Raising a lower bound a few pairs of Majorana operators at a time: 4 electrons in 4 orbitals of the molecule N#[C][Na] with its N–C bond stretched to 1.50 Å

The molecule CNNa (SMILES N#[C][Na]), with its N–C bond stretched from 1.15 to 1.50 Å. It lies along z. We keep 4 electrons in 4 localized RHF/6-31G* orbitals, and freeze the other 20. Filled in the mean field: 1 = σ(N–C), 2 = πy(N–C). Empty: 3 = πx*(N–C), 4 = πy*(N–C).

Let a_p and b_p remove an up and a down electron from orbital p, and E_pq = a_p†a_q + b_p†b_q. Then H = Σ h_pq E_pq + ½ Σ (pq|rs) (E_pq E_rs − δ_qr E_ps) is defined by these rounded integrals, with h_pq = h_qp and (pq|rs) = (qp|rs) = (rs|pq). Any others are set to zero. That can drop small repulsion integrals, apart from their mean field, which we add to h. With that and the rounding, this H is only a model of the active space. Energies are in millihartree.
h11 = −2432, h22 = −1720, h33 = −1609, h44 = −1534, h24 = −119
(11|11) = 735, (11|22) = 507, (11|33) = 512, (11|44) = 512, (22|22) = 457, (22|33) = 432, (22|44) = 465, (33|33) = 514, (33|44) = 473, (44|44) = 514
(12|12) = 51, (13|13) = 21, (14|14) = 21, (23|23) = 14, (24|24) = 155, (34|34) = 20
(11|24) = 37, (22|24) = 49, (33|24) = 3
(12|14) = 3

Number the spin orbitals so that c_p = a_p and c_(p+4) = b_p. Take the Majorana operators x_j = c_j† + c_j and w_j = c_j† − c_j, the second without its usual factor of i, to keep everything real. They all anticommute, and x_j† = x_j, w_j† = −w_j, x_j² = 1 and w_j² = −1. The occupation of spin orbital j is (1 − x_j w_j)/2. Then H is the average of this sum and its image under the exchange of up and down, j ↔ j + 4:
−3980 + 580 x1w1 + 197.5 x2w2 + 56 x2w4 − 56 w2x4 − 37.5 x3w3 − 75 x4w4 + 228 x1w1x2w2 + 17 x1w1x2w4 − 17 x1w1w2x4 + 245.5 x1w1x3w3 + 245.5 x1w1x4w4 + 183.75 x1w1x5w5 + 253.5 x1w1x6w6 + 18.5 x1w1x6w8 − 18.5 x1w1w6x8 + 256 x1w1x7w7 + 256 x1w1x8w8 + 12.75 x1w2x5w6 + 1.5 x1w4x5w6 − 25.5 x1w2w5x6 − 1.5 w1x4x5w6 + 5.25 x1w3x5w7 − 10.5 x1w3w5x7 + 5.25 x1w4x5w8 − 1.5 x1w4w5x6 − 10.5 x1w4w5x8 + 12.75 w1x2w5x6 + 1.5 w1x4w5x6 + 5.25 w1x3w5x7 + 5.25 w1x4w5x8 + 209 x2w2x3w3 + 155 x2w2x4w4 + 114.25 x2w2x6w6 + 24.5 x2w4x6w6 − 24.5 w2x4x6w6 + 216 x2w2x7w7 + 232.5 x2w2x8w8 + 1.5 x2x3w3w4 + 3.5 x2w3x6w7 − 7 x2w3w6x7 + 38.75 x2w4x6w8 − 77.5 x2w4w6x8 + 1.5 x2w4x7w7 − 1.5 w2x3w3x4 + 3.5 w2x3w6x7 + 38.75 w2x4w6x8 − 1.5 w2x4x7w7 + 226.5 x3w3x4w4 + 128.5 x3w3x7w7 + 236.5 x3w3x8w8 + 5 x3w4x7w8 − 10 x3w4w7x8 + 5 w3x4w7x8 + 128.5 x4w4x8w8

E₀ is the lowest energy of this finite-basis H for N↑ = 2 up and N↓ = 2 down electrons. ⟨H⟩ is linear in the moments, the expectation values of products of Majorana operators. As H is real, we can take the state to be real. Then products that are minus their own adjoint have moment zero, and so do those that change N↑ by an odd number. We also average the state over the exchange, so that images have the same moment. Minimizing ⟨H⟩ over all values of the moments that meet a chosen set of necessary conditions is a semidefinite program, and gives a lower bound (the moment or sum-of-squares hierarchy, or bootstrap).

The conditions that we impose are:
- Box bounds: every moment is within ±1.
- The square O†O has ⟨O†O⟩ ≥ 0 for every real combination O of the operators in a chosen basis, so that their moment matrix ⟨A†B⟩ is positive semidefinite. The basis can hold 1 and any product of two Majorana operators. The matrix has two blocks: mixed, for those that change N↑ by one, and same-spin, for the others. A moment enters the program when it first appears in H or in a condition, so a larger basis can bring new unknowns. So we test a candidate on the known part of its matrix, leaving out the operators whose products with it are new moments.
- Sum rules: ⟨(2N↑ − 4)P⟩ = ⟨(2N↓ − 4)P⟩ = 0 for every operator P that the basis can hold, where 2N↑ = 4 − x1w1 − x2w2 − x3w3 − x4w4 and 2N↓ = 4 − x5w5 − x6w6 − x7w7 − x8w8.

This H is small enough to diagonalize, so we do that first. To make a trial state, we take the main kets of the exact lowest state, and optimize and round their amplitudes. This trial state, which we don't normalize, gives an upper bound. Its kets give the occupations of the spin orbitals, whose creators stand in that order.
ψ = 200|11001100⟩ − 57|10011001⟩ − 7|10011100⟩ − 7|11001001⟩ − 4|10101010⟩ − 3|01100110⟩
Its energy is U ≈ −5230.846, and its correlation energy, counted from its first ket, is 45. By the gap we mean U minus the lower bound, and by a gain or loss a rise or fall of the lower bound. We also use E₀ to judge our progress and decide when to stop.

We start with these operators in the basis:
Block same-spin: 1
The bound is then −5977.

At each step we look for single operators or small groups that would rule out the current minimizer, and shortlist them, mainly by cheap estimates that use ψ. We try each candidate by solving again, and keep the one that raises the bound most per operator. Those that we show or work through are picked afterwards: the winner, and a sample that favours large gains and violations. Choices are made before rounding, and ties or very near ties are broken arbitrarily. Gains, losses and computed bounds follow from the rounded gaps, so a very small gain or loss shows as zero. Moments, matrix entries, weights and other diagnostics are each rounded from unrounded values, so they can disagree in the last digits, or show as zero when small. Numbers are computed in floating point unless they are called proved. Proved bounds are rounded outwards, and the windows between them come from the printed numbers, as do percentages. By the minimizer we mean the optimal moments, taken near their analytic centre if they aren't unique.

The dual solution is a certificate: it writes ⟨H⟩ as the bound plus nonnegative terms, such as weighted squares. A term's slack is its value in ψ, so the slacks add up to the gap and show where the bound, or ψ, falls short. In a tight certificate, an operator's square can therefore have a large weight only if the operator nearly annihilates ψ. A certificate's split into squares isn't unique, so squares that we quote in different places can come from different splits.

Step 1. The gap is 746. We try 14 candidates, and show 10.
Terms with most slack, taking at most one from each block: 41(1 + ⟨x1w1x5w5⟩) has 81; 56(1 + ⟨x2w4⟩) has 59; 56(1 − ⟨w2x4⟩) has 59.
(a) The minimizer has ⟨x2w4⟩ = −1 (0.05 in ψ; coefficient 56 in ⟨H⟩, counting every term with this moment), ⟨w2x4⟩ = 1 (−0.05 in ψ; coefficient −56 in ⟨H⟩), ⟨x2w4x7w7⟩ = 1 (0.05 in ψ; coefficient 1.5 in ⟨H⟩), ⟨x3w3⟩ = 1, ⟨x2w4w6x8⟩ = 1 and ⟨w2x3w3x4⟩ = −1. For O = w2x4 + x3w3 − x6w8 − 1,
⟨O†O⟩ = 4 + 2⟨w2x3w3x4⟩ − 2⟨x2w4w6x8⟩ − 2⟨w2x4⟩ − 2⟨x2w4x7w7⟩ − 2⟨x3w3⟩ + 2⟨x2w4⟩ = 4.00 (diagonal) − 12.00 (cross terms) = −8.00, against 1.0 in ψ.
Adding w2x4, x3w3 and x6w8 would constrain ⟨x2w4⟩, ⟨w2x4⟩, ⟨x2w4w6x8⟩, ⟨x2w4x7w7⟩ and ⟨w2x3w3x4⟩, whose box-bound terms have slack 59 + 59 + 37 + 9 + 7 = 171. They gain 134, though none of them helps alone.
(b) For O = x2w4 − w6x8 + 1,
⟨O†O⟩ = 3 − 2⟨x2w4w6x8⟩ + 2⟨x2w4⟩ − 2⟨w2x4⟩ = 3.00 − 2.00 − 2.00 − 2.00 = −3.00, against 2.1 in ψ.
Adding x2w4 and w6x8 would constrain ⟨x2w4⟩, ⟨w2x4⟩ and ⟨x2w4w6x8⟩, whose box-bound terms have slack 59 + 59 + 37 = 155. They gain 92, though neither helps alone.
Gains from other candidates: x2w4, x3w3 and w6x8 → 134; x2w4, x5w5 and w6x8 → 134; x2w4, w6x8 and x7w7 → 134; x2w4, w6x8 and x8w8 → 125; w2x4, x4w4 and x6w8 → 125; w2x4, x5w5 and x6w8 → 134; w2x4, x6w8 and x7w7 → 134; x1x5, x1w5 and w1w5 → 92.
We keep x2w4 and w6x8.

Step 2. The gap is 654. We try 20 candidates, and show 10.
(a) The minimizer has ⟨x3w3x4w4⟩ = −1 (0.85 in ψ), ⟨w2x4x7w7⟩ = −1 (−0.05 in ψ; coefficient −1.5 in ⟨H⟩), ⟨w2x4x8w8⟩ = −1 (−0.08 in ψ; coefficient 0 in ⟨H⟩), ⟨w2x4⟩ = 0.36, ⟨x3w3⟩ = 1 and ⟨x4w4⟩ = 1. For O = x3w3 + x4w4 + 0.9 w6x8 − 0.9,
⟨O†O⟩ = 3.62 + 2⟨x3w3x4w4⟩ + 1.8⟨w2x4x7w7⟩ − 1.8⟨x3w3⟩ + 1.8⟨w2x4x8w8⟩ − 1.8⟨x4w4⟩ − 1.62⟨w2x4⟩ = 3.62 (diagonal) − 9.78 (cross terms) = −6.16, against 1.8 in ψ.
Adding x3w3 and x4w4 would constrain ⟨x3w3x4w4⟩, ⟨x4w4⟩, ⟨w2x4x8w8⟩, ⟨w2x4x7w7⟩ and ⟨x2x3w3w4⟩, whose box-bound terms have slack 33 + 27 + 10 + 9 + 7 = 86. They gain 178, and separately they gain 42 and 33.
(b) The minimizer has ⟨x1w1x5w5⟩ = −1 (1.00 in ψ) and ⟨x1w1⟩ = −1. For O = x1x5 + x1w5 + w1x5,
⟨O†O⟩ = 3 + 4⟨x1w1⟩ + 2⟨x1w1x5w5⟩ = 3.00 − 4.00 − 2.00 = −3.00, against 1.0 in ψ.
Adding x1x5, x1w5 and w1x5 would constrain ⟨x1w1x5w5⟩, whose box-bound term has slack 81. They gain 92.
Gains from other candidates: x1w1, x5w5 and x8w8 → 195; x2x4 → 73; w2w4 → 70; x3w3 → 42; x6x8 → 70; x6w8 → 83; w6w8 → 73; x7w7 → 42.
We keep x3w3 and x4w4. To see why x3w3 and the constant go together, note that x3w3|11001100⟩ = |11001100⟩. So this ket of ψ is annihilated by x3w3 − 1. Its square averages to 0.002 in ψ, against 1.0 for x3w3 alone. The new certificate has x3w3 in the square of x3w3 + 0.3 x4w4 + 0.13 w6x8 − 1.31 + …, with weight 90.

Step 3. The gap is 476. We try 18 candidates, and show 8.
(a) The minimizer has ⟨x1w1x8w8⟩ = 1 (−0.85 in ψ), ⟨x1w1⟩ = −1 and ⟨x4w4⟩ = 1.00. For O = x4w4 − x5w5 − 1,
⟨O†O⟩ = 3 − 2⟨x1w1x8w8⟩ − 2⟨x4w4⟩ + 2⟨x1w1⟩ = 3.00 − 2.00 − 2.00 − 2.00 = −3.00, against 1.0 in ψ.
Adding x5w5 would constrain ⟨x1w1x8w8⟩, ⟨x1w1x6w8⟩, ⟨x1w1w2x4⟩ and ⟨x1w1x7w7⟩, whose box-bound terms have slack 19 + 7 + 7 + 1 = 34. It gains 149.
(b) The minimizer has ⟨x1w1x5w5⟩ = −1 (1.00 in ψ). For O = x1w5 + w1x5 + w1w5,
⟨O†O⟩ = 3 + 2⟨x1w1x5w5⟩ + 4⟨x1w1⟩ = 3.00 − 2.00 − 4.00 = −3.00, against 1.0 in ψ.
Adding x1w5, w1x5 and w1w5 would constrain ⟨x1w1x5w5⟩, whose box-bound term has slack 81. They gain 92.
Gains from other candidates: x1w1 → 6; x2w2, x5w5 and x7w7 → 188; w2x4 → 16; w6w8 → 62; x7w7 → 90; x8w8 → 76.
We keep x5w5. Note that x5w5|11001100⟩ = −|11001100⟩. So this ket of ψ is annihilated by x5w5 + 1. Its square averages to 0.001 in ψ, against 1.0 for x5w5 alone. The new certificate has x5w5 in the square of x5w5 − 0.2 x4w4 + 0.06 x2w4 + 1.34 + …, with weight 143, and its cross terms with x5w5 supply 17 of the coefficient 18.5 of ⟨x1w1x6w8⟩ in ⟨H⟩.

Step 4. The gap is 327. We try 17 candidates, and show 10.
(a) The minimizer has ⟨x2w2x7w7⟩ = 1.00 (−0.85 in ψ), ⟨x2w2⟩ = −1.00 and ⟨x3w3⟩ = 1.00. For O = x3w3 − x6w6 − 1,
⟨O†O⟩ = 3 − 2⟨x2w2x7w7⟩ − 2⟨x3w3⟩ + 2⟨x2w2⟩ = 3.00 − 2.00 − 2.00 − 2.00 = −3.00, against 1.0 in ψ.
Adding x6w6 would constrain ⟨x2w4x6w6⟩, whose box-bound term has slack 21. It gains 75.
(b) The minimizer has ⟨x2w4x8w8⟩ = 1 (0.08 in ψ; coefficient 0 in ⟨H⟩), ⟨x2x3w3w4⟩ = −0.04 and ⟨x3w3x8w8⟩ = 1. For O = x8w8 − 0.7 x2w4 − 0.7 x3w3,
⟨O†O⟩ = 1.98 − 1.4⟨x2w4x8w8⟩ − 1.4⟨x3w3x8w8⟩ + 0.98⟨x2x3w3w4⟩ = 1.98 − 1.40 − 1.40 − 0.04 = −0.86, against 0.72 in ψ.
Adding x8w8 would constrain ⟨x1w1x4w4⟩, ⟨x2w4x8w8⟩ and ⟨x3w3x8w8⟩, whose box-bound terms have slack 4 + 1 + 1 = 6. It gains 1.
Gains from other candidates: x1w1 and x2w2 → 6; x2w2 → 6; x2x4 → 55; x6x8 → 51; x6w8 → 23; w6w8 → 57; x7w7 → 33; x2x6, x2w6 and w2x6 → 51.
We keep x6w6. The new certificate has x6w6 in the square of x3w3 − 0.89 x6w6 − 0.86 x2w4 − 2.56 + …, with weight 15, and its cross terms with x6w6 supply 23 of the coefficient 24.5 of ⟨x2w4x6w6⟩ in ⟨H⟩.

Step 5. The gap is 252.3. We try 16 candidates, and show 7.
Terms with most slack: the square of w6x8 − 0.99 x2w4 + 0.48 x4w4 − 1.43 + … with weight 36 has 41; 26(1 − ⟨x1w2w5x6⟩) has 26; 39(1 + ⟨x2w4x6w8⟩) has 18.
(a) The minimizer has ⟨x2w4w6x8⟩ = 0.98 (0.52 in ψ; coefficient −77.5 in ⟨H⟩) and ⟨x4w4⟩ = 1.00 (0.85 in ψ). For O = w6x8 − 0.7 x2w4 − 0.7 w6w8,
⟨O†O⟩ = 1.98 − 1.4⟨x2w4w6x8⟩ − 1.4⟨x4w4⟩ = 1.98 − 1.37 − 1.40 = −0.79, against 0.060 in ψ.
Adding w6w8 gains 50.1.
(b) The minimizer has ⟨w2x4x6w6⟩ = 1 (0.08 in ψ; coefficient −24.5 in ⟨H⟩), ⟨x1w1w6x8⟩ = −0.71 (0.05 in ψ; coefficient −18.5 in ⟨H⟩) and ⟨x1w1x2w2⟩ = 1.00. For O = x6w6 − 0.9 w2x4 − 0.9 x5w5,
⟨O†O⟩ = 2.62 − 1.8⟨w2x4x6w6⟩ − 1.8⟨x1w1x2w2⟩ + 1.62⟨x1w1w6x8⟩ = 2.62 − 1.80 − 1.80 − 1.15 = −2.13, against 1.0 in ψ.
Adding w2x4 would constrain ⟨w2x4w6x8⟩ and ⟨w2x4x6w6⟩, whose box-bound terms have slack 18 + 6 = 24. It gains 5.6.
Gains from other candidates: x2x4 → 49.8; x2x4, x7w7 and x8w8 → 61.9; x6w8 → 1.8; x1x6, w1x6 and w2w5 → 23.7; x1x6, w2x5 and w2w5 → 23.7.
We keep w6w8. Note that w6w8|11001100⟩ = w6x8|11001100⟩. So this ket of ψ is annihilated by w6w8 − w6x8. Its square averages to 0.30 in ψ, against 1.0 for w6w8 alone. The new certificate has w6w8 in the square of w6x8 − 0.78 w6w8 − 0.64 x2w4 − 0.61 + …, with weight 61.

Step 6. The gap is 202.2. We try 15 candidates, and show 7.
(a) The minimizer has ⟨x2w4x8w8⟩ = 1 (0.08 in ψ; coefficient 0 in ⟨H⟩), ⟨x2w4x7w7⟩ = −0.82 (0.05 in ψ; coefficient 1.5 in ⟨H⟩) and ⟨x3w3x4w4⟩ = 0.69. For O = x4w4 − x6w8 − 0.9 x3w3,
⟨O†O⟩ = 2.81 − 2⟨x2w4x8w8⟩ − 1.8⟨x3w3x4w4⟩ + 1.8⟨x2w4x7w7⟩ = 2.81 − 2.00 − 1.24 − 1.48 = −1.91, against 1.2 in ψ.
Adding x6w8 would constrain ⟨x2w4x6w8⟩ and ⟨x2w4x8w8⟩, whose box-bound terms have slack 18 + 1 = 19. It gains 24.1.
(b) The minimizer has ⟨x1w1w6x8⟩ = −0.94 (0.05 in ψ; coefficient −18.5 in ⟨H⟩), ⟨w2x4x6w6⟩ = 1 (0.08 in ψ; coefficient −24.5 in ⟨H⟩) and ⟨x1w1x2w2⟩ = 0.69. For O = w2x4 + 0.9 x5w5 − 0.9 x6w6,
⟨O†O⟩ = 2.62 + 1.8⟨x1w1w6x8⟩ − 1.8⟨w2x4x6w6⟩ − 1.62⟨x1w1x2w2⟩ = 2.62 − 1.69 − 1.80 − 1.12 = −1.99, against 1.2 in ψ.
Adding w2x4 would constrain ⟨w2x4w6x8⟩ and ⟨w2x4x6w6⟩, whose box-bound terms have slack 18 + 6 = 24. It gains 23.4.
Gains from other candidates: x1w1 → 19.1; x2w2 → 19.1; w2w4 → 0.3; x1x5, x1w5 and w2x6 → 21.0; x1x6, w2x5 and w2w5 → 21.0.
We keep x6w8.

Step 7. The gap is 178.1. We try 14 candidates, and show 7.
(a) The minimizer has ⟨x1w1w6x8⟩ = −1 (0.05 in ψ; coefficient −18.5 in ⟨H⟩), ⟨w2x4x6w6⟩ = 1 (0.08 in ψ; coefficient −24.5 in ⟨H⟩) and ⟨x1w1x2w2⟩ = 0.82. For O = w2x4 + 0.9 x5w5 − 0.9 x6w6,
⟨O†O⟩ = 2.62 + 1.8⟨x1w1w6x8⟩ − 1.8⟨w2x4x6w6⟩ − 1.62⟨x1w1x2w2⟩ = 2.62 − 1.80 − 1.80 − 1.33 = −2.31, against 1.2 in ψ.
Adding w2x4 would constrain ⟨w2x4w6x8⟩, ⟨w2x4x6w6⟩ and ⟨x1w1w6x8⟩, whose box-bound terms have slack 18 + 5 + 0 = 23. It gains 20.4.
(b) The minimizer has ⟨x2w2x6w6⟩ = −0.31 (1.00 in ψ), ⟨x1w1w2x4⟩ = −0.01 and ⟨x1w1x6w6⟩ = 1. For O = x2w2 − 0.9 x5w5 + 0.6 x6w6 − 0.6 w6x8,
⟨O†O⟩ = 2.53 − 1.8⟨x1w1x6w6⟩ + 1.2⟨x2w2x6w6⟩ − 1.2⟨w2x4x6w6⟩ − 1.08⟨x1w1x2w2⟩ + 1.08⟨x1w1w2x4⟩ = 2.53 − 1.80 − 0.37 − 1.20 − 0.89 − 0.01 = −1.74, against 1.2 in ψ.
Adding x2w2 would constrain ⟨x1w1x6w6⟩, ⟨w2x4x6w6⟩ and ⟨x2w2x3w3⟩, whose box-bound terms have slack 7 + 5 + 1 = 13. It gains 18.7.
Gains from other candidates: x1w1 → 18.7; x1w1, x2w2 and w2x4 → 35.6; x3w4, w3x4 and w7x8 → 8.4; w3x4, x7w8 and w7x8 → 8.4; w3w8, x4x7 and x4w7 → 6.8.
We keep w2x4.

In tables, O combines the new operators, and perhaps some already in the basis, so that its square has a negative average at the minimizer.

Step 8. The gap is 157.7. We try 12 candidates, and show 9.
Terms with most slack: 26(1 − ⟨x1w2w5x6⟩) has 26; 13(1 + ⟨x1w2x5w6⟩) has 13; 13(1 + ⟨w1x2w5x6⟩) has 13.
The off-diagonal moments that lower the minimizer's energy most, relative to ψ, are ⟨x1w2w5x6⟩ = 1 (0.00 in ψ; coefficient −25.5 in ⟨H⟩), ⟨x2w4w6x8⟩ = 0.72 (0.52 in ψ; coefficient −77.5 in ⟨H⟩), ⟨x1w2x5w6⟩ = −1 (0.00 in ψ; coefficient 12.75 in ⟨H⟩) and ⟨w1x2w5x6⟩ = −1 (0.00 in ψ; coefficient 12.75 in ⟨H⟩).
add | O | ⟨O†O⟩ | in ψ | gain
x1w1 | x1w1 − 0.8 x6w6 + 0.6 x4w4 | −0.61 | 0.58 | 15.2
x1w2, w1x2, x5w6 | x5w6 + 0.9 x1w2 − 0.9 w1x2 | −2.3 | 1.3 | 20.9
x1w2, w1w2, w5x6 | x1w2 + 0.7 w1w2 − 0.7 w5x6 | −0.80 | 0.58 | 20.2
x1w2, x5w6, w5x6 | x1w2 + 0.9 x5w6 − 0.9 w5x6 | −2.3 | 1.3 | 20.9
x2w2 | x5w5 − 0.9 x2w2 − 0.8 x6w6 | −1.3 | 1.0 | 15.2
x7w7 | x7w7 − 0.8 x4w4 + 0.6 x6w6 | −0.61 | 0.58 | 8.1
x8w8 | x3w3 − 0.9 x8w8 − 0.8 x4w4 | −1.3 | 1.0 | 8.1
x1x5, x1w5, w2x6 | x1w5 + 0.7 x1x5 + 0.7 w2x6 | −0.80 | 0.58 | 20.2
x1w5, w1w5, w2x6 | x1w5 + 0.7 w1w5 + 0.7 w2x6 | −0.80 | 0.58 | 20.2
We keep x1w1. Note that x1w1|11001100⟩ = −|11001100⟩. So this ket of ψ is annihilated by x1w1 + 1. Its square averages to 0.001 in ψ, against 1.0 for x1w1 alone. The new certificate has x1w1 in the square of x1w1 + 0.26 x5w5 − 0.11 x3w3 + 1.37 + …, with weight 103.

Step 9. The gap is 142.5. We try 12 candidates, and show 7.
(a) The minimizer has ⟨x1w2w5x6⟩ = 1 (0.00 in ψ; coefficient −25.5 in ⟨H⟩) and ⟨x1w1⟩ = −1.00. For O = w1x2 + 0.7 x1x2 − 0.7 x5w6,
⟨O†O⟩ = 1.98 + 1.4⟨x1w1⟩ − 1.4⟨x1w2w5x6⟩ = 1.98 − 1.40 − 1.40 = −0.82, against 0.58 in ψ.
Adding x1x2, w1x2 and x5w6 would bring in 5 new moments, and constrain ⟨x1w2w5x6⟩, whose box-bound term has slack 26. They gain 22.9, though none of them helps alone.
(b) The minimizer has ⟨w1x2w5x6⟩ = −1 (0.00 in ψ; coefficient 12.75 in ⟨H⟩) and ⟨x1w1x2w2⟩ = 0.83. For O = w5x6 − 0.9 x1w2 + 0.9 w1x2,
⟨O†O⟩ = 2.62 − 1.8⟨x1w2w5x6⟩ + 1.8⟨w1x2w5x6⟩ − 1.62⟨x1w1x2w2⟩ = 2.62 − 1.80 − 1.80 − 1.34 = −2.32, against 1.3 in ψ.
Adding x1w2, w1x2 and w5x6 would bring in 4 new moments, and constrain ⟨x1w2w5x6⟩ and ⟨w1x2w5x6⟩, whose box-bound terms have slack 26 + 13 = 39. They gain 21.2, though none of them helps alone.
Gains from other candidates: x1w2, w1x2 and x5w6 → 21.2; x1w2, w1x2 and w5x8 → 2.1; x1w2, x5w6 and w5x6 → 21.2; x8w8 → 4.5; x1w5, w1w5 and w2x6 → 22.9.
We keep x1x2, w1x2 and x5w6. Note that x1x2|11001100⟩ = −w1x2|11001100⟩. So this ket of ψ is annihilated by x1x2 + w1x2. Its square averages to 0.001 in ψ, against 1.0 for x1x2 alone. The new certificate has x1x2 in the square of w1x2 + 0.99 x1x2 − 0.13 x5w6, with weight 95.

Step 10. The gap is 119.6. We try 15 candidates, and show 7.
add | O | ⟨O†O⟩ | in ψ | gain
x1w2, x5w8, w5x6 | w1x2 − 0.9 x5w8 − 0.8 x1w2 + 0.5 w5x6 | −3.0 | 1.4 | 26.6
x1w2, w5x6 | x1w2 − w1x2 + x5w6 − w5x6 | −4.0 | 0.62 | 23.7
x1w2, w5x6, w5x8 | w1x2 + 0.9 w5x8 − 0.8 x1w2 + 0.5 w5x6 | −3.0 | 1.3 | 26.6
x1w4 | x5w6 − 0.9 x1x2 + 0.9 x1w4 − 0.9 w1x2 | −0.22 | 1.8 | 1.2
x5w8 | w1x2 + 0.7 x1x2 − 0.7 x5w8 | −0.81 | 0.58 | 1.5
w5x6 | w1x2 + 0.7 x1x2 + 0.7 w5x6 | −0.81 | 0.58 | 13.9
x1x5, x1w5, w2w6 | x1x5 + 0.7 x1w5 + 0.7 w2w6 | −0.81 | 0.58 | 10.8
We keep w5x6.

Step 11. The gap is 105.7. We try 16 candidates, and show 10.
Terms with most slack: 13(1 + ⟨x1w2x5w6⟩) has 13; 11(1 − ⟨x1w4w5x8⟩) has 11.
Off the diagonal, the energy is lowered most by ⟨x1w2x5w6⟩ = −1 (0.00 in ψ; coefficient 12.75 in ⟨H⟩), ⟨x1w4w5x8⟩ = 1 (0.00 in ψ; coefficient −10.5 in ⟨H⟩), ⟨x1w3w5x7⟩ = 1 (0.03 in ψ; coefficient −10.5 in ⟨H⟩) and ⟨x3w4w7x8⟩ = 1 (−0.01 in ψ; coefficient −10 in ⟨H⟩).
add | O | ⟨O†O⟩ | in ψ | gain
x1w2 | x1w2 + 0.8 x5w6 − 0.7 w1x2 | −0.76 | 0.95 | 9.8
x1w2, w1x4, x5w8 | x5w8 + 0.8 x1w2 − 0.8 w1x2 − 0.5 w1x4 | −2.7 | 1.5 | 15.8
x1w2, x5w8 | x5w8 + 0.9 x1w2 − 0.9 w1x2 | −2.3 | 1.2 | 12.7
x1w4 | x1w4 + 0.9 x5w6 − 0.9 w5x6 | −2.3 | 1.2 | 2.3
w1x4 | w1x4 − 0.9 x5w6 + 0.9 w5x6 | −2.3 | 1.2 | 2.3
w5x8 | w1x2 + 0.7 x1x2 + 0.7 w5x8 | −0.81 | 0.58 | 1.5
x7w7 | x7w7 − 0.7 x4w4 + 0.6 x6w6 | −0.37 | 0.48 | 5.2
x8w8 | x3w3 − 0.8 x8w8 − 0.7 x4w4 | −0.72 | 0.70 | 5.2
x1x5, x1w5, w2w6 | x1x5 + 0.7 x1w5 + 0.7 w2w6 | −0.81 | 0.58 | 11.2
x1w6, w2x5, w2w5 | w2x5 + 0.7 x1w6 + 0.7 w2w5 | −0.81 | 0.58 | 11.2
We keep x1w2. The new certificate has x1w2 in the square of w1x2 + 0.63 x1x2 − 0.49 x1w2 − 0.46 x5w6 + …, with weight 28, and its cross terms with x1w2 supply all of the coefficient 12.75 of ⟨x1w2x5w6⟩ in ⟨H⟩.

Step 12. The gap is 95.9. We try 20 candidates, and show 9.
add | O | ⟨O†O⟩ | in ψ | gain
w1w2 | x1w2 + 0.9 w1w2 + 0.4 x5w6 | −0.16 | 0.17 | 4.7
w1x4 | w1x4 − 0.9 x5w6 + 0.9 w5x6 | −2.2 | 1.2 | 2.6
w1x4, x5w8 | w1x4 − 0.8 x5w6 + 0.8 w5x6 − 0.5 x5w8 | −2.7 | 1.5 | 6.0
x5w8 | x5w8 + 0.9 x1w2 − 0.9 w1x2 | −2.2 | 1.2 | 2.9
w5w6 | x5w6 + 0.9 w5w6 + 0.4 x1w2 | −0.16 | 0.17 | 4.1
w5x8 | w5x8 − 0.9 x1w2 + 0.9 w1x2 | −2.2 | 1.2 | 2.9
x7w7 | x7w7 − 0.8 x4w4 + 0.5 x6w6 | −0.36 | 0.48 | 4.6
x8w8 | x3w3 − 0.8 x8w8 − 0.6 x4w4 | −0.62 | 0.58 | 4.6
x3w8, w3w8, x4x7 | w3w8 − 0.7 x3w8 + 0.7 x4x7 | −0.82 | 0.60 | 8.5
We keep w1w2.

Step 13. The gap is 91.2. We try 16 candidates, and show 6.
add | O | ⟨O†O⟩ | in ψ | gain
x1w4, w1w4, w5x8 | x1w4 + 0.7 x5w6 − 0.7 w5x6 + 0.4 w1w4 − 0.4 w5x8 | −2.9 | 0.70 | 15.8
x1w4, x5x8, w5x8 | w5x8 − 0.7 x1w2 + 0.7 w1x2 − 0.4 x1w4 + 0.4 x5x8 | −2.9 | 0.70 | 15.6
w1x4, x5w8, w5w8 | x5w8 + 0.7 x1w2 − 0.7 w1x2 − 0.4 w1x4 + 0.4 w5w8 | −2.9 | 0.70 | 15.6
w5x8 | w5x8 − 0.9 x1w2 + 0.9 w1x2 | −2.3 | 1.2 | 3.0
x7w7 | x7w7 − 0.7 x4w4 + 0.5 x6w6 | −0.26 | 0.40 | 4.1
w3x7, w3w7, x4w8 | w3x7 − 0.7 w3w7 + 0.7 x4w8 | −0.82 | 0.60 | 8.6
We keep x1w4, w1w4 and w5x8. The new certificate has x1w4 in the square of x1w4 + w1w4 + 0.11 x1w2 − 0.08 w5x8 + …, with weight 66, and its cross terms with x1w4 supply all of the coefficient −10.5 of ⟨x1w4w5x8⟩ in ⟨H⟩.

Steps 14 and 15, showing only what we keep:
step | gap | add | O | ⟨O†O⟩ | in ψ | gain
14 | 75.4 | x5w8 | x1w4 + 0.7 w1w4 + 0.7 x5w8 | −0.82 | 0.58 | 4.9
15 | 70.5 | x7w7 | x7w7 − 0.7 x4w4 + 0.5 x6w6 | −0.24 | 0.40 | 4.2

Step 16. The gap is 66.3. We try 14 candidates, and show 6.
Terms with most slack: 11(1 − ⟨x1w3w5x7⟩) has 10; 10(1 − ⟨x3w4w7x8⟩) has 10; 7.0(1 − ⟨x2w3w6x7⟩) has 7.
Off the diagonal, the energy is lowered most by ⟨x1w3w5x7⟩ = 1 (0.03 in ψ; coefficient −10.5 in ⟨H⟩), ⟨x3w4w7x8⟩ = 1 (−0.01 in ψ; coefficient −10 in ⟨H⟩), ⟨x2w3w6x7⟩ = 1 (0.04 in ψ; coefficient −7 in ⟨H⟩) and ⟨w1x4w5x8⟩ = −1 (0.00 in ψ; coefficient 5.25 in ⟨H⟩).
Gains from some candidates: w1x3, w1w3 and x5w7 → 9.5; w1x3, x5x7 and x5w7 → 9.5; w1x4 → 3.3; x3w4, x7w8 and w7x8 → 8.4; w3x4, x7w8 and w7x8 → 8.4; x1w5, x3x7 and w3x7 → 9.5.
A larger group can help where its members can't. So when progress is slow, we may also add many of a block's operators at once, and repeatedly drop those that the certificate needs least. Of the groups along the way that are small enough for one step (never over 14) and keep over 15% of the gain that the pruning starts with, we take the one that gains most per operator. Blocks that lack fewer than four operators are left out. A dash means that the operators added gain too little to be worth pruning, or that pruning left no such group. In block mixed the pruning starts from only 40 of the missing operators.
block | missing operators | gain from all | group left by pruning | its gain | per operator
same-spin | 35 | 56.1 | x3w4, w3x4, x7w8, w7x8 | 18.1 | 4.5
mixed | 64 | 66.2 | w1x5, w2x6, x3x7, x3w7 | 15.2 | 3.8
We keep x3w4, w3x4, x7w8 and w7x8.

Steps 17 to 26, showing only what we keep:
step | gap | add | O | ⟨O†O⟩ | in ψ | gain
17 | 48.2 | w1x4 | w1x4 + 0.8 w5x8 − 0.6 w1w4 | −0.56 | 1.0 | 3.1
18 | 45.1 | x1x3, x1w3, w5x7 | x1w3 − 0.7 x1x3 − 0.7 w5x7 | −0.82 | 0.54 | 9.5
19 | 35.6 | w1x3 | w1x3 + 0.7 x1x3 + 0.7 w5x7 | −0.81 | 0.54 | 4.8
20 | 30.8 | x5w7 | x1w3 − 0.7 x1x3 + 0.7 x5w7 | −0.81 | 0.54 | 4.6
21 | 26.23 | x1x4 | w1x4 + 0.9 x1x4 + 0.4 w5x8 | −0.17 | 0.17 | 2.35
22 | 23.88 | x2x3, x2w3, w6x7 | x2w3 − 0.7 x2x3 − 0.7 w6x7 | −0.81 | 0.53 | 5.92
23 | 17.96 | x6w7 | x2w3 − 0.7 x2x3 + 0.7 x6w7 | −0.79 | 0.53 | 2.87
24 | 15.09 | w2x3 | w2x3 + 0.8 w6x7 + 0.6 x2x3 | −0.55 | 0.92 | 1.92
25 | 13.17 | w2w3 | w2x3 − 0.9 w2w3 + 0.5 w6x7 | −0.19 | 0.23 | 0.79
26 | 12.38 | x6x8 | x6w8 − 0.8 x6x8 + 0.6 x2w4 | −0.028 | 0.015 | 0.95

Step 27. The gap is 11.43. We try 10 candidates, and show 6.
Terms with most slack: the square of x6w8 − w6x8 + 0.85 x5w5 + 2.54 + … with weight 8.8 has 4.8.
Off the diagonal, the energy is lowered most by ⟨x2w4w6x8⟩ = 0.59 (0.52 in ψ; coefficient −77.5 in ⟨H⟩), ⟨x2w4x6w8⟩ = −0.59 (−0.52 in ψ; coefficient 38.75 in ⟨H⟩) and ⟨w2x4w6x8⟩ = −0.59 (−0.52 in ψ; coefficient 38.75 in ⟨H⟩).
Gains from some candidates: w1w3 → 0.13; x3x4 → 0.14; w3w4 → 0.14; w5w7 → 0.01; x7x8 → 0.14; w7w8 → 0.14.
We again add many operators at once and prune them. In block mixed the pruning starts from only 40 of the missing operators.
block | missing operators | gain from all | group left by pruning | its gain | per operator
same-spin | 17 | 1.27 | x2w2, x3x4, w3w4, x8w8 | 1.01 | 0.25
mixed | 64 | 11.34 | x2x6, x2w6, w2x6, w2w6 | 1.80 | 0.45
We keep x2x6, x2w6, w2x6 and w2w6.

Steps 28 to 31, showing only what we keep:
step | gap | add | O | ⟨O†O⟩ | in ψ | gain
28 | 9.63 | x4w8 | w2x6 + 0.5 x2x6 + 0.5 w2w6 + 0.5 x4w8 | −0.13 | 0.030 | 1.92
29 | 7.71 | x2x4 | x2w4 + x6w8 − 0.7 x2x4 + 0.6 w6w8 | −0.26 | 0.043 | 1.22
30 | 6.49 | w1w3 | x1w3 + w1w3 + 0.6 x5w7 + 0.5 w5x7 | −0.022 | 0.0057 | 0.66
31 | 5.83 | w3x7, w3w7, x4x8 | w3x7 + x4w8 − 0.9 w3w7 − 0.8 x4x8 + 0.6 x2w6 | −0.46 | 0.014 | 0.97

At step 12 we also tried adding many operators at once and pruning them, but got no better small group. With 49 operators added, the bound is −5235.71 and the gap is 4.86. We stop here to keep the program small.

Gains from completing one block: same-spin → 1.53; mixed → 4.77.
Putting every allowed operator into the basis would leave a gap of 0.086.

To see which of the first 18 choices still matter, we take each out of the final basis in turn:
operators | gain when added | loss if removed now
x2w4, w6x8 | 92 | 21.21
x3w3, x4w4 | 178 | 6.19
x5w5 | 149 | 104.8
x6w6 | 75 | 1.01
w6w8 | 50.1 | 0.51
x6w8 | 24.1 | 20.04
w2x4 | 20.4 | 0.52
x1w1 | 15.2 | 0.25
x1x2, w1x2, x5w6 | 22.9 | 28.2
w5x6 | 13.9 | 15.68
x1w2 | 9.8 | 14.12
w1w2 | 4.7 | 3.49
x1w4, w1w4, w5x8 | 15.8 | 10.60
x5w8 | 4.9 | 4.93
x7w7 | 4.2 | 3.92
x3w4, w3x4, x7w8, w7x8 | 18.1 | 3.36
w1x4 | 3.1 | 5.91
x1x3, x1w3, w5x7 | 9.5 | 10.86

The sum-of-squares certificate for the conditions that we chose, rounded to rational numbers and verified in exact arithmetic, proves E₀ ≥ −5235.71. These are some of its main squares:
weight | operator | slack
43 | x1w1 − 0.52 x6w8 + 0.49 x3w3 + 0.76 + … | 0.08
29 | x5w5 + 0.76 x6w8 − 0.73 w6x8 + 1.41 + … | 0.11
25 | w1x4 − x1w4 + 0.99 x1x4 − 0.99 w1w4 + … | 1.05
23 | w1x2 − x1w2 + 0.96 x1x2 − 0.96 w1w2 + … | 0.65
22 | x1w3 − w1x3 − 0.99 x1x3 + 0.99 w1w3 + … | 0.76
10 | w2w6 + 0.96 x2w6 + 0.93 w2x6 + 0.89 x2x6 + … | 0.23

With the trial state, we have proved −5235.71 ≤ E₀ ≤ −5230.84, a window of 4.87, or 11% of ψ's correlation energy. Our earlier diagonalization gave E₀ ≈ −5230.92, so the lower bound is off by 4.79 and the upper by 0.08.